Rydberg blockade on a 6×2 array, at detuning Δ = 0.5

12 atoms sit on a square grid of spacing 1:
  1  2
  3  4
  5  6
  7  8
  9 10
 11 12
A radius of 1.6 blockades 26 pairs. No such pair may be doubly excited. In units of half the Rabi frequency, H = −Σ σˣᵢ − Δk on the allowed configurations, where k counts excited atoms and Δ = 0.5. Bound the lowest energy E₀.

Bounds, including those on Hψ/ψ, ⟨k⟩ and the cliques' levels, are rounded outwards (lower ones down, upper ones up). Widths come from the printed bounds.

Keeping the blockade only inside the cliques {1,2,3,4}, {5,6,7,8}, {9,10,11,12} enlarges the space, which can only lower the energy. Each clique is then a superatom whose drive grows as √size, with lowest level −(0.5 + √(0.25 + 4×4))/2 > −2.266, so E₀ ≥ −3×2.266 = −6.798.

Off-diagonal elements are ≤ 0, so E₀ ≥ min Hψ/ψ for any ψ > 0 (Barta). The N(k) configurations with k excitations leave at most F(k) atoms free to be excited. Take ψ = 0.57ᵏ. Then Hψ/ψ (last column) is lowest for an excited set that leaves the most free:
k | N | such a set | its free atoms | F | −k/0.57 − 0.5k − 0.57F ≥
0 | 1 | {} | {1…12} | 12 | −6.84
1 | 12 | {1} | {5…12} | 8 | −6.82
2 | 40 | {1,5} | {9,10,11,12} | 4 | −6.79
3 | 32 | {1,5,9} | {} | 0 | −6.77
So this ψ gives E₀ ≥ −6.84. From above, ψ = 0.55ᵏ weights the rows by N×0.3025ᵏ ≈ 1, 3.63, 3.66, 0.886. The unrounded weights give ⟨k⟩ ≥ 1.482, so E₀ ≤ −(0.5 + 2/0.55)⟨k⟩ ≤ −6.13.

Now let ψ be any function of k. Barta gives E₀ ≥ −6.8 if every ratio r(k) = ψ(k+1)/ψ(k) has F(k)r(k) ≤ 6.8 − 0.5k − k/r(k−1). Rounding each down:
  r(0) = 6.8/12 → 0.5666
  r(1) = (6.8 − 0.5 − 1/0.5666)/8 → 0.5668
  r(2) = (6.8 − 1 − 2/0.5668)/4 → 0.5678
and finally 6.8 − 1.5 − 3/0.5678 ≈ 0.016 ≥ 0. This is a tridiagonal eigenproblem with squared off-diagonals (k+1)F(k) = 12, 16, 12. Rayleigh's upper bound replaces F(k) by its mean (k+1)N(k+1)/N(k), giving 12, 2²×40/12 ≈ 13.3, 3²×32/40 ≈ 7.20.

Barta's and Rayleigh's bounds, each optimized separately, with parameters counted after symmetry and widths relative to the 4.7584 that driving provably gains below −1.5:
  ψ(k), from the two tridiagonal eigenvalues (3 parameters): [−6.7967, −6.1512], 14%
  a factor per excited atom (3 parameters): [−6.7967, −6.2343], 12%
  × a function of k (5 parameters): [−6.5701, −6.2391], 7.0%
  × a factor per free atom (7 parameters): [−6.3186, −6.2572], 1.3%
  eigenvector (all 85 configurations): [−6.2585, −6.2584]

Eigenvectors also give E₀ ≥ −5.8735 at Δ = 0.25 and −6.6709 at 0.75. By concavity in Δ, the ground state's ⟨k⟩ lies between 4(6.2584 − 5.8735) = 1.5396 and 4(6.6709 − 6.2584) = 1.65.